# Turning a rounded numerical certificate into a proof: one N–F σ bond and one unpaired electron of CH₃NH···F···SiH₃ with F 1.32 Å from N and 3.86 Å from Si

The reacting complex CH₃NH···F···SiH₃, with F 1.32 Å from N and 3.86 Å from Si, in a straight line. We keep 3 electrons in 3 localized ROHF/6-31G orbitals of the doublet, and freeze the other 40. Filled in the mean field: 1 = σ(F–N). Half filled: 2 = sp(Si). Empty: 3 = σ*(F–N).

H = Σ h_pq E_pq + ½ Σ (pq|rs) (E_pq E_rs − δ_qr E_ps), where E_pq = a†_p↑ a_q↑ + a†_p↓ a_q↓. It is defined by these rounded integrals, in units of 10 millihartree, with h_pq = h_qp and (pq|rs) = (qp|rs) = (rs|pq). Any others are zero.
h11 = −208, h22 = −61, h33 = −94, h12 = −1, h13 = −12, h23 = 1
(11|11) = 85, (11|22) = 14, (11|33) = 74, (22|22) = 40, (22|33) = 13, (33|33) = 74
(13|13) = 21
(11|12) = 1, (11|13) = 10, (11|23) = −1, (22|13) = 2, (22|23) = 1, (33|12) = 1, (33|23) = −1

Proved bounds are rounded outwards, and the gaps between them come from the printed numbers. Means, estimates and other approximate numbers below are rounded one at a time, so a list of them can miss its exact total in the last digit, and one that shows as zero may just be small.

Let E be the lowest energy of 3 electrons with total spin 1/2. A numerical solver can find a sum of squares that nearly equals H − L, but its output is inexact, so it proves nothing as it stands. The aim is to repair it while giving up as little of L as possible. We keep very few digits here, so that the cost of each step shows.

## A trial state

H is small enough to diagonalize numerically, so we use the ground state and its energy to choose a short trial state, allowing up to nine configurations and 30 determinants in all. For an upper bound, mix these configurations, where |2↑0⟩ means a†_1↑ a†_1↓ a†_2↑ acting on the vacuum, and so on:
φ1 = |2↑0⟩
φ2 = |0↑2⟩
The determinant |2↑0⟩ has the energy −2·208 − 61 + 85 + 2·14 = −364. By the Slater–Condon rules, the lower triangle of ⟨φi|H + 364|φj⟩ is
φ1: 0
φ2: 21, 215
Take ψ = 10 φ1 − φ2. Then ⟨ψ|H + 364|ψ⟩ = −205 and ⟨ψ|ψ⟩ = 101, so E ≤ −364 − 205/101 ≤ −366.02.

## The solver's answer

Let e_pqrs = E_pq E_rs − δ_qr E_ps, n_p = E_pp and T_pq = E_pq + E_qp, with numbers in place of subscripts, as in e1123, let N count the electrons, and let S² be the square of their total spin. P_pp = a_p↓ a_p↑ and P_pq = a_q↓ a_p↑ + a_p↓ a_q↑ remove singlet pairs. R_pq = (√2 a_q↑ a_p↑, a_q↓ a_p↑ + a_q↑ a_p↓, √2 a_q↓ a_p↓) removes a triplet pair. S_pq = ½ a_p† σ a_q, with σ the Pauli matrices, is a spin vector. Products of vectors are summed over their components. We give the solver a small penalty, refined over three runs, that favours using fewer operators. The solver says that H − L ≈ Σ G_XY X†Y + Z, with L = −366.06, where
Z = (N − 3)(−85.6 + 37.1 n1 − 1.5 n2 + 35.3 n3 + 0.7 T12 + 6.9 T13 − 0.3 T23)
vanishes on the states in question. G should be positive semidefinite, which would make the first part a sum of squares. It has these blocks, shown by their lower triangles.

Block 1:
R12: 0
R13: −0.1, 5.4

Block 2:
R12†: 0
R13†: −0.1, 18.2

Block 3:
n1: 5.4
E12: 0.3, 0
E13: 2.7, −0.2, 60.2
n2: −10.8, −0.7, −4.5, 21.5
E23: −0.4, 0, 0, 0.8, 0
E31: 0.3, 0, 5.9, −0.4, 0, 0.6
E32: −0.2, 0, −0.1, 0.5, 0, 0, 0
n3: 5.2, 0.3, 1.7, −10.4, −0.4, 0.2, −0.2, 5

Block 4:
S11: 0
S12: 0, 0
S13: −0.2, −0.3, 64.3
S23: 0, 0, 0, 0
S31: 0, 0, −6.2, 0, 0.6
S32: 0, 0, −0.2, 0, 0, 0
S33: −0.1, −0.1, 12.8, 0.1, −1.2, −0.1, 4.4

## What is wrong with it

First, the identity isn't exact. To find the error ε = H − L − Z − Σ G X†Y, put everything in normal order, using
R_pr†R_qs = e_pqrs − e_psrq
E_qp†E_rs = e_pqrs + δ_qr E_ps
S_qp†S_rs = ¾ δ_qr E_ps − ¼ e_pqrs − ½ e_psrq
The adjoints of P and R give the same two-electron terms, along with one-electron terms and constants from their commutators. An operator and its adjoint have the same mean in a real state, so we count them together. For example, here are a few coefficients in H, less those in Z and in each block that has them:
e1113: 20 − 13.8 − 6 − 0.3 = −0.1
e1123: −2 + 0.6 + 0.2 + 0.2 + 1.2 − 0.3 = −0.1
e1231: −0.2 − 0.2 + 0.4 − 0.15 = −0.15
e1233: 2 − 1.4 − 0.6 − 0.05 = −0.05
e1331: 21 + 5.4 + 18.2 − 60.8 + 16.125 = −0.075
Altogether,
ε = 0.06 − 0.05 E11 + 0.2 E12 − 0.1 E13 + 0.1 E22 + 0.075 E33 − 0.1 e1113 − 0.1 e1123 − 0.15 e1231 − 0.05 e1233 − 0.1 e1313 − 0.1 e1323 − 0.075 e1331 − 0.1 e1332 − 0.2 e1333 − 0.2 e2333

Second, an optimal G has eigenvalues at zero, and rounding pushes some of them below it. The blocks' lowest eigenvalues, rounded down and checked exactly, are −0.002, −0.001, −0.129 and −0.041.

## The crudest repair

The mean of each E is at most 2 in size, and that of each e at most 4. Adding up the sizes of the coefficients gives ε ≥ 0.06 − 2·0.525 − 4·1.175 = −5.69. A block whose lowest eigenvalue is −η is at least −η Σ X†X, and each X†X is at most its largest eigenvalue:
block 1: Σ X†X ≤ 6 + 6 = 12
block 2: Σ X†X ≤ 6 + 6 = 12
block 3: Σ X†X ≤ 4 + 2 + 2 + 4 + 2 + 2 + 2 + 4 = 22
block 4: Σ X†X ≤ 0.75 + 1.5 + 1.5 + 1.5 + 1.5 + 1.5 + 0.75 = 9
So E ≥ −366.06 − 5.69 − 12·0.002 − 12·0.001 − 22·0.129 − 9·0.041 = −374.993.

## Using the number of pairs

That allows every term of ε to be as bad as the limits of 2 and 4 permit, all at once, although its mean in ψ is only about 0.08. A better way is to treat ε like a Hamiltonian. For a fixed number of particles it is a constant plus a sum over pairs, with its one-particle part shared among each particle's partners. So it is at least that constant, plus the number of singlet pairs times the lowest singlet eigenvalue of that two-particle matrix, and the same for triplets. Here the electrons form 1.5 singlet and 1.5 triplet pairs, and the 3 holes 1.5 and 1.5. With the eigenvalues rounded down,
by electrons, ε ≥ 0.06 − 1.5·0.325 + 1.5·0.012 = −0.4095
by holes, ε ≥ 0.46 − 1.5·0.316 − 1.5·0.205 = −0.3215

The same method applies to the sum of the terms −η Σ X†X, whose mean in ψ is about −1.13. By electrons, it is at least −0.012 − 1.5·0.704 − 1.5·0.247 = −1.4385. By holes, it is at least −1.572 − 1.5·0.154 + 1.5·0.274 = −1.392. So E ≥ −366.06 − 0.3215 − 1.392 = −367.7735.

## Letting the pair blocks absorb the errors

An error only matters in the directions where G is nearly zero. Elsewhere G can absorb it for nothing. The blocks of P and R are themselves a two-particle matrix for electrons, and those of their adjoints are one for holes. So add ε, and the terms −η Σ X†X of all the other blocks, to one of these before taking its lowest eigenvalues.
With block 1, by electrons, the sum is at least 0.048 − 1.5·0.931 − 1.5·0.226 = −1.6875.
With block 2, by holes, the sum is at least −1.112 − 1.5·0.415 + 1.5·0.145 = −1.517.
So E ≥ −366.06 − 1.517 = −367.577.
We try the remaining repairs only by holes.

## Raising only the cheap diagonal entries

Adding η to every diagonal entry of a block costs η times the mean of Σ X†X. It may be cheaper to raise only the entries that its negative directions need, and among those to prefer an X†X with a small mean in ψ.
In block 1 the means are about 2.97 and 0.00. Adding 0.01 for R12 makes it positive.
In block 3 the means are about 3.96, 0.01, 0.02, 1.00, 0.01, 1.98, 0.99 and 0.04. Adding 0.02 for n1, 0.4 for E12, 0.35 for n2, 0.09 for E23, 0.06 for E31, 0.11 for E32 and 0.02 for n3 makes it positive.
In block 4 the means are about 0.00, 0.01, 0.01, 0.01, 1.49, 0.74 and 0.00. Adding 0.08 for S11, 0.11 for S12, 0.02 for S23, 0.03 for S31 and 0.04 for S32 makes it positive.
With these in place of the terms in η, the sum by holes is at least −1.16 − 1.5·0.567 + 1.5·0.436 = −1.3565. So E ≥ −366.06 − 1.3565 = −367.4165.

## Writing out the squares instead

Another way to make a block positive is to write it as explicit squares. Complete the square on its largest diagonal entry, round the coefficients, and repeat until only rounding errors are left. Squares are positive however they are rounded, and what is left of the block joins ε.
block 1: 5.4|R13 − 0.02 R12|²
block 3: 60.2|E13 + 0.04 n1 − 0.07 n2 + 0.1 E31 + 0.03 n3|² + 21.2|n2 − 0.5 n1 − 0.03 E12 + 0.04 E23 + 0.02 E32 − 0.48 n3|²
block 4: 64.3|S13 − 0.1 S31 + 0.2 S33|² + 1.83|S33 − 0.05 S11 − 0.05 S12 + 0.05 S23 + 0.05 S31 − 0.05 S32|²
With no terms in η, the sum by holes is then at least 0.01312 − 1.5·1.005 − 1.5·0.201 = −1.79588. So E ≥ −366.06 − 1.79588 = −367.85588.

## What each repair costs

| repair | loss from L, in millihartree |
| --- | --- |
| adding up the sizes | 89.3 |
| counting pairs | 17.1 |
| absorbing the errors | 15.2 |
| raising only the cheap entries | 13.6 |
| writing out the squares | 18.0 |

## Result

So, rounding outwards, −367.42 ≤ E ≤ −366.02 is proved for this Hamiltonian. The window is 1.40 wide (about 14 millihartree). Diagonalizing in floating point gives E ≈ −366.06, which isn't part of the proof.

# The same method for one Si–F σ bond and one unpaired electron of CH₃NH···F···SiH₃ with F 1.69 Å from N and 2.09 Å from Si

The reacting complex CH₃NH···F···SiH₃, with F 1.69 Å from N and 2.09 Å from Si, in a straight line. We keep 3 electrons in 3 localized ROHF/6-31G orbitals of the doublet, and freeze the other 40. Filled in the mean field: 1 = σ(F–Si). Half filled: 2 = p(N). Empty: 3 = σ*(F–Si).

H = Σ h_pq E_pq + ½ Σ (pq|rs) (E_pq E_rs − δ_qr E_ps), where E_pq = a†_p↑ a_q↑ + a†_p↓ a_q↓. It is defined by these rounded integrals, in units of 10 millihartree, with h_pq = h_qp and (pq|rs) = (qp|rs) = (rs|pq). Any others are zero.
h11 = −163, h22 = −97, h33 = −80, h12 = −4, h13 = −23, h23 = 3
(11|11) = 68, (11|22) = 35, (11|33) = 44, (22|22) = 56, (22|33) = 26, (33|33) = 38
(12|12) = 5, (13|13) = 12, (23|23) = 6
(11|12) = −5, (11|13) = 18, (11|23) = −2, (22|12) = 9, (22|13) = 3, (22|23) = −12, (33|12) = −4, (33|13) = 5, (33|23) = 2
(12|13) = −1, (12|23) = −4, (13|23) = −3

Let E be the lowest energy of 3 electrons with total spin 1/2.

## A trial state

H is small enough to diagonalize numerically, so we use the ground state and its energy to choose a short trial state, allowing up to nine configurations and 30 determinants in all. For an upper bound, mix these configurations, where |2↑0⟩ means a†_1↑ a†_1↓ a†_2↑ acting on the vacuum, and so on:
φ1 = |2↑0⟩
φ2 = |0↑2⟩
φ3 = |↑↓↑⟩ − |↓↑↑⟩
φ4 = |↑02⟩
φ5 = |20↑⟩
φ6 = |02↑⟩
φ7 = |↑20⟩
The determinant |2↑0⟩ has the energy −2·163 − 97 + 68 + 2·35 − 5 = −290. By the Slater–Condon rules, the lower triangle of ⟨φi|H + 290|φj⟩ is
φ1: 0
φ2: 12, 117
φ3: −6, 19, 102
φ4: 3, −9, −2, 81
φ5: 0, 1, −23, 0, 28
φ6: 1, 7, 5, 4, 5, 118
φ7: 0, 3, 9, 6, 4, −13, 54
Take ψ = 100 φ1 − 12 φ2 + 10 φ3 − 5 φ4 + 8 φ5 − φ6 − φ7. Then ⟨ψ|H + 290|ψ⟩ = −22385 and ⟨ψ|ψ⟩ = 10435, so E ≤ −290 − 22385/10435 ≤ −292.14.

## The solver's answer

The solver says that H − L ≈ Σ G_XY X†Y + Z, with L = −292.4, where
Z = (N − 3)(−65.4 + 27.8 n1 + 3 n2 + 16.2 n3 − 1.5 T12 + 5.2 T13 − 3.3 T23) + 2.3(S² − 0.75)
vanishes on the states in question. G should be positive semidefinite, which would make the first part a sum of squares. It has these blocks, shown by their lower triangles.

Block 1:
P11: 0.1
P22: 1.5, 29.7
P33: 0.9, 5.2, 8.9
P12: −0.1, −0.2, −1.2, 0.2
P13: 0.3, 5, −1, 0, 4.7
P23: 0.1, −8.5, 5.1, −0.9, −3.7, 8

Block 2:
P11†: 15.6
P22†: 3, 24.5
P33†: 1.4, 0.6, 0.2
P12†: −3.4, 9.5, −0.4, 6.6
P13†: 13.4, −8.4, 0.6, −4.5, 22.1
P23†: 1, 0, 0.1, −0.6, 0.5, 0.1

Block 3:
n1: 0
E12: −0.2, 1.3
E13: −0.1, 0.6, 0.3
n2: −0.1, 0.4, 0.2, 0.1
E23: 0, −0.3, −0.2, −0.1, 0.1
E31: 0, 0.1, 0, 0, 0, 0
E32: 0, −0.3, −0.1, −0.1, 0.1, 0, 0
n3: 0, −0.2, −0.1, −0.1, 0, 0, 0, 0

Block 4:
S11: 0
S12: −0.3, 2.5
S13: 1.3, −11.3, 50.5
S21: 0, −0.3, 1.5, 0
S22: 0.1, −1.2, 5.5, 0.2, 0.6
S23: 0, 0.4, −1.6, 0, −0.2, 0.1
S31: −0.2, 1.4, −6.4, −0.2, −0.7, 0.2, 0.8
S32: 0, −0.3, 1.4, 0, 0.2, 0, −0.2, 0
S33: 0, 0.1, −0.5, 0, −0.1, 0, 0.1, 0, 0

## What is wrong with it

First, the identity isn't exact. To find the error ε = H − L − Z − Σ G X†Y, put everything in normal order, using
P_pr†P_qs = e_pqrs + e_psrq, halved for each P with two equal indices
For example, here are a few coefficients in H, less those in Z and in each block that has them:
e1113: 36 − 10.4 − 0.6 − 26.8 + 0.2 + 1.65 = 0.05
e1222: 18 + 3 + 0.4 − 19 − 0.8 − 1.5 = 0.1
e1233: −8 + 3 + 7.4 − 1 + 0.4 − 1.75 = 0.05
e1323: −6 + 2.4 + 0.8 + 0.2 + 2.4 = −0.2
e2332: 6 + 2.3 − 8 − 0.1 − 0.1 − 0.075 = 0.025
Altogether,
ε = 0.025 − 0.025 E11 + 0.05 E12 − 0.3 E13 + 0.15 E22 + 0.25 E23 + 0.125 E33 + 0.075 e1111 − 0.05 e1112 + 0.05 e1113 + 0.05 e1122 + 0.1 e1123 + 0.05 e1212 − 0.05 e1213 − 0.075 e1221 + 0.1 e1222 + 0.25 e1223 + 0.05 e1231 + 0.05 e1233 + 0.1 e1313 + 0.3 e1322 − 0.2 e1323 + 0.025 e1331 − 0.025 e2222 + 0.05 e2233 + 0.025 e2332 + 0.2 e2333 − 0.025 e3333

Second, an optimal G has eigenvalues at zero, and rounding pushes some of them below it. The blocks' lowest eigenvalues, rounded down and checked exactly, are −0.079, −0.09, −0.149 and −0.176.

## The crudest repair

Adding up the sizes of the coefficients gives ε ≥ 0.025 − 2·0.9 − 4·1.9 = −9.375. A block whose lowest eigenvalue is −η is at least −η Σ X†X, and each X†X is at most its largest eigenvalue:
block 1: Σ X†X ≤ 1 + 1 + 1 + 2 + 2 + 2 = 9
block 2: Σ X†X ≤ 1 + 1 + 1 + 2 + 2 + 2 = 9
block 3: Σ X†X ≤ 4 + 2 + 2 + 4 + 2 + 2 + 2 + 4 = 22
block 4: Σ X†X ≤ 0.75 + 1.5 + 1.5 + 1.5 + 0.75 + 1.5 + 1.5 + 1.5 + 0.75 = 11.25
So E ≥ −292.4 − 9.375 − 9·0.079 − 9·0.09 − 22·0.149 − 11.25·0.176 = −308.554.

## Using the number of pairs

That allows every term of ε to be as bad as the limits of 2 and 4 permit, all at once, although its mean in ψ is only about 0.49. A better way is to treat ε like a Hamiltonian. Here the electrons form 1.5 singlet and 1.5 triplet pairs, and the 3 holes 1.5 and 1.5. With the eigenvalues rounded down,
by electrons, ε ≥ 0.025 − 1.5·0.287 − 1.5·0.015 = −0.428
by holes, ε ≥ 1.025 − 1.5·0.623 − 1.5·0.336 = −0.4135

The same method applies to the sum of the terms −η Σ X†X, whose mean in ψ is about −2.19. By electrons, it is at least −0.81 − 1.5·0.945 − 1.5·0.262 = −2.6205. By holes, it is at least −2.499 − 1.5·0.382 + 1.5·0.301 = −2.6205. So E ≥ −292.4 − 0.4135 − 2.6205 = −295.434.

## Letting the pair blocks absorb the errors

The blocks of P and R are themselves a two-particle matrix for electrons, and those of their adjoints are one for holes. So add ε, and the terms −η Σ X†X of all the other blocks, to one of these before taking its lowest eigenvalues.
With block 1, by electrons, the sum is at least −0.785 − 1.5·0.881 − 1.5·0.169 = −2.36.
With block 2, by holes, the sum is at least −1.474 − 1.5·0.561 + 1.5·0.004 = −2.3095.
So E ≥ −292.4 − 2.3095 = −294.7095.
We try the remaining repairs only by holes.

## Raising only the cheap diagonal entries

In block 1 the means are about 0.96, 0.00, 0.02, 1.00, 0.02 and 0.02. Adding 0.08 for P11, 0.03 for P12 and 0.26 for P23 makes it positive.
In block 3 the means are about 3.88, 0.05, 0.04, 0.99, 0.03, 1.93, 0.97 and 0.09. Adding 0.09 for n1, 0.37 for E12, 0.02 for E13, 0.14 for n2, 0.18 for E23, 0.04 for E31, 0.18 for E32 and 0.37 for n3 makes it positive.
In block 4 the means are about 0.02, 0.01, 0.03, 0.73, 0.74, 0.03, 1.45, 0.73 and 0.02. Adding 0.29 for S11, 0.13 for S12, 0.17 for S21, 0.11 for S22, 0.31 for S23, 0.07 for S31, 0.2 for S32 and 0.31 for S33 makes it positive.
With these in place of the terms in η, the sum by holes is at least −2.035 − 1.5·0.622 − 1.5·0.041 = −3.0295. So E ≥ −292.4 − 3.0295 = −295.4295.

## Writing out the squares instead

block 1: 29.7|P22 + 0.05 P11 + 0.18 P33 − 0.01 P12 + 0.17 P13 − 0.29 P23|² + 7.94|P33 + 0.08 P11 − 0.14 P12 − 0.24 P13 + 0.84 P23|² + 3.38|P13 + 0.06 P11 − 0.06 P12 − 0.19 P23|²
block 3: 1.3|E12 − 0.15 n1 + 0.46 E13 + 0.31 n2 − 0.23 E23 + 0.08 E31 − 0.23 E32 − 0.15 n3|²
block 4: 50.5|S13 + 0.03 S11 − 0.22 S12 + 0.03 S21 + 0.11 S22 − 0.03 S23 − 0.13 S31 + 0.03 S32 − 0.01 S33|²
With no terms in η, the sum by holes is then at least −0.59241 − 1.5·0.175 + 1.5·0.07 = −0.74991. So E ≥ −292.4 − 0.74991 = −293.14991.

## What each repair costs

| repair | loss from L, in millihartree |
| --- | --- |
| adding up the sizes | 162 |
| counting pairs | 30.3 |
| absorbing the errors | 23.1 |
| raising only the cheap entries | 30.3 |
| writing out the squares | 7.50 |

## Result

So, rounding outwards, −293.15 ≤ E ≤ −292.14 is proved for this Hamiltonian. The window is 1.01 wide (about 10 millihartree). Diagonalizing in floating point gives E ≈ −292.21, which isn't part of the proof.

# The same method for one Si–F σ bond and one unpaired electron of CH₃NH···F···SiH₃ with F 1.97 Å from N and 1.91 Å from Si

The reacting complex CH₃NH···F···SiH₃, with F 1.97 Å from N and 1.91 Å from Si, in a straight line. We keep 3 electrons in 3 localized ROHF/6-31G orbitals of the doublet, and freeze the other 40. Filled in the mean field: 1 = σ(F–Si). Half filled: 2 = p(N). Empty: 3 = σ*(F–Si).

H = Σ h_pq E_pq + ½ Σ (pq|rs) (E_pq E_rs − δ_qr E_ps), where E_pq = a†_p↑ a_q↑ + a†_p↓ a_q↓. It is defined by these rounded integrals, in units of 10 millihartree, with h_pq = h_qp and (pq|rs) = (qp|rs) = (rs|pq). Any others are zero.
h11 = −184, h22 = −91, h33 = −81, h13 = −22, h23 = −1
(11|11) = 80, (11|22) = 26, (11|33) = 47, (22|22) = 66, (22|33) = 19, (33|33) = 39
(12|12) = 1, (13|13) = 12, (23|23) = 1
(11|12) = −5, (11|13) = 18, (22|12) = 5, (22|13) = 4, (22|23) = −6, (33|12) = −3, (33|13) = 4, (33|23) = 2
(12|13) = −1, (12|23) = −1, (13|23) = −1

Let E be the lowest energy of 3 electrons with total spin 1/2.

## A trial state

H is small enough to diagonalize numerically, so we use the ground state and its energy to choose a short trial state, allowing up to nine configurations and 30 determinants in all. For an upper bound, mix these configurations, where |2↑0⟩ means a†_1↑ a†_1↓ a†_2↑ acting on the vacuum, and so on:
φ1 = |2↑0⟩
φ2 = |0↑2⟩
φ3 = |↑↑↓⟩ + |↑↓↑⟩ − 2|↓↑↑⟩
The determinant |2↑0⟩ has the energy −2·184 − 91 + 80 + 2·26 − 1 = −328. By the Slater–Condon rules, the lower triangle of ⟨φi|H + 328|φj⟩ is
φ1: 0
φ2: 12, 151
φ3: −3, 42, 417
Take ψ = 200 φ1 − 17 φ2 + 3 φ3. Then ⟨ψ|H + 328|ψ⟩ = −42092 and ⟨ψ|ψ⟩ = 40343, so E ≤ −328 − 42092/40343 ≤ −329.04.

## The solver's answer

The solver says that H − L ≈ Σ G_XY X†Y + Z, with L = −329.11, where
Z = (N − 3)(−81.4 + 28.7 n1 + 14.3 n2 + 20.2 n3 − 0.3 T12 + 1.4 T13 − 1.2 T23) + 0.8(S² − 0.75)
vanishes on the states in question. G should be positive semidefinite, which would make the first part a sum of squares. It has these blocks, shown by their lower triangles.

Block 1:
P11: 0
P22: 0.1, 4.7
P33: 0.1, 0.9, 0.8
P13: 0, 0.1, −0.2, 0.1
P23: 0, −0.7, 0.5, −0.3, 0.8

Block 2:
P11†: 15.7
P22†: 0.8, 0.1
P33†: 0.5, 0.1, 0
P12†: −2.1, −0.1, 0, 0.3
P13†: 19.6, 0.2, 0.2, −3.1, 34.5
P23†: 0, 0, 0, 0, 0.1, 0

Block 3:
n1: 4.2
E12: −2.6, 1.7
E13: −1.4, 0.9, 0.5
n2: −8.4, 5.3, 2.9, 17
E23: 2, −1.3, −0.7, −4, 0.9
E31: −0.1, 0.1, 0, 0.2, −0.1, 0
E32: 0, 0, 0, −0.1, 0, 0, 0
n3: 3.9, −2.5, −1.3, −7.9, 1.9, −0.1, 0, 3.7

Block 4:
S11: 0.1
S12: −0.1, 0.2
S13: 2.2, −4.5, 87.1
S21: 0, −0.1, 1.1, 0
S22: 0.1, −0.1, 2.1, 0, 0.1
S23: −0.1, 0, 0, 0, 0, 0.2
S31: −0.2, 0.4, −7.6, −0.1, −0.2, 0, 0.7
S32: 0, −0.1, 1.2, 0, 0, 0, −0.1, 0
S33: 0.3, 0.4, −6.2, −0.1, −0.2, −0.9, 0.6, −0.2, 5.6

## What is wrong with it

First, the identity isn't exact.
For example, here are a few coefficients in H, less those in Z and in each block that has them:
e1111: 40 − 28.1 − 7.85 − 4.2 + 0.075 = −0.075
e1133: 47 − 48.5 − 0.1 − 34.5 − 7.8 + 44.05 = 0.15
e1331: 12 + 0.8 − 0.1 − 34.5 − 0.5 + 22.25 = −0.05
e1332: −2 + 0.6 − 0.2 + 1.4 + 0.25 = 0.05
e2222: 33 − 13.7 − 2.35 − 0.05 − 17 + 0.075 = −0.025
Altogether,
ε = 0.11 − 0.1 E11 + 0.1 E12 − 0.125 E22 + 0.25 E23 − 0.075 E33 − 0.075 e1111 − 0.15 e1112 + 0.05 e1122 − 0.05 e1123 + 0.15 e1133 − 0.05 e1212 + 0.05 e1213 − 0.05 e1221 + 0.05 e1222 − 0.15 e1223 + 0.05 e1233 − 0.15 e1322 − 0.05 e1331 + 0.05 e1332 − 0.4 e1333 − 0.025 e2222 − 0.1 e2233 − 0.05 e2332 − 0.05 e2333

Second, an optimal G has eigenvalues at zero, and rounding pushes some of them below it. The blocks' lowest eigenvalues, rounded down and checked exactly, are −0.043, −0.097, −0.113 and −0.095.

## The crudest repair

Adding up the sizes of the coefficients gives ε ≥ 0.11 − 2·0.65 − 4·1.75 = −8.19. A block whose lowest eigenvalue is −η is at least −η Σ X†X, and each X†X is at most its largest eigenvalue:
block 1: Σ X†X ≤ 1 + 1 + 1 + 2 + 2 = 7
block 2: Σ X†X ≤ 1 + 1 + 1 + 2 + 2 + 2 = 9
block 3: Σ X†X ≤ 4 + 2 + 2 + 4 + 2 + 2 + 2 + 4 = 22
block 4: Σ X†X ≤ 0.75 + 1.5 + 1.5 + 1.5 + 0.75 + 1.5 + 1.5 + 1.5 + 0.75 = 11.25
So E ≥ −329.11 − 8.19 − 7·0.043 − 9·0.097 − 22·0.113 − 11.25·0.095 = −342.02875.

## Using the number of pairs

That allows every term of ε to be as bad as the limits of 2 and 4 permit, all at once, although its mean in ψ is only about −0.22. A better way is to treat ε like a Hamiltonian. Here the electrons form 1.5 singlet and 1.5 triplet pairs, and the 3 holes 1.5 and 1.5. With the eigenvalues rounded down,
by electrons, ε ≥ 0.11 − 1.5·0.453 − 1.5·0.153 = −0.799
by holes, ε ≥ 0.01 − 1.5·0.518 − 1.5·0.137 = −0.9725

The same method applies to the sum of the terms −η Σ X†X, whose mean in ψ is about −1.50. By electrons, it is at least −0.873 − 1.5·0.626 − 1.5·0.045 = −1.8795. By holes, it is at least −1.657 − 1.5·0.357 + 1.5·0.202 = −1.8895. So E ≥ −329.11 − 0.799 − 1.8795 = −331.7885.

## Letting the pair blocks absorb the errors

The blocks of P and R are themselves a two-particle matrix for electrons, and those of their adjoints are one for holes. So add ε, and the terms −η Σ X†X of all the other blocks, to one of these before taking its lowest eigenvalues.
With block 1, by electrons, the sum is at least −0.763 − 1.5·0.772 − 1.5·0.141 = −2.1325.
With block 2, by holes, the sum is at least −1.647 − 1.5·0.329 + 1.5·0.135 = −1.938.
So E ≥ −329.11 − 1.938 = −331.048.
We try the remaining repairs only by holes.

## Raising only the cheap diagonal entries

In block 1 the means are about 0.99, 0.00, 0.01, 0.00 and 0.01. Adding 0.03 for P11, 0.08 for P33, 0.01 for P13 and 0.1 for P23 makes it positive.
In block 3 the means are about 3.97, 0.01, 0.02, 1.00, 0.01, 1.99, 0.99 and 0.03. Adding 0.09 for E12, 0.33 for E13, 0.32 for E23, 0.03 for E31, 0.11 for E32 and 0.15 for n3 makes it positive.
In block 4 the means are about 0.00, 0.01, 0.01, 0.74, 0.75, 0.01, 1.49, 0.74 and 0.00. Adding 0.05 for S11, 0.19 for S12, 0.08 for S21, 0.01 for S22, 0.03 for S23 and 0.09 for S32 makes it positive.
With these in place of the terms in η, the sum by holes is at least −0.92 − 1.5·0.616 − 1.5·0.246 = −2.213. So E ≥ −329.11 − 2.213 = −331.323.

## Writing out the squares instead

block 1: 4.7|P22 + 0.02 P11 + 0.19 P33 + 0.02 P13 − 0.15 P23|² + 0.69|P23 + 0.02 P11 + 0.91 P33 − 0.41 P13|²
block 3: 17|n2 − 0.49 n1 + 0.31 E12 + 0.17 E13 − 0.24 E23 + 0.01 E31 − 0.01 E32 − 0.46 n3|²
block 4: 87.1|S13 + 0.03 S11 − 0.05 S12 + 0.01 S21 + 0.02 S22 − 0.09 S31 + 0.01 S32 − 0.07 S33|² + 5.17|S33 + 0.09 S11 + 0.02 S12 − 0.01 S21 − 0.02 S22 − 0.17 S23 + 0.01 S31 − 0.03 S32|²
With no terms in η, the sum by holes is then at least 0.269547 − 1.5·0.697 − 1.5·0.212 = −1.093953. So E ≥ −329.11 − 1.093953 = −330.203953.

## What each repair costs

| repair | loss from L, in millihartree |
| --- | --- |
| adding up the sizes | 129 |
| counting pairs | 26.8 |
| absorbing the errors | 19.4 |
| raising only the cheap entries | 22.1 |
| writing out the squares | 10.9 |

## Result

So, rounding outwards, −330.21 ≤ E ≤ −329.04 is proved for this Hamiltonian. The window is 1.17 wide (about 12 millihartree). Diagonalizing in floating point gives E ≈ −329.07, which isn't part of the proof.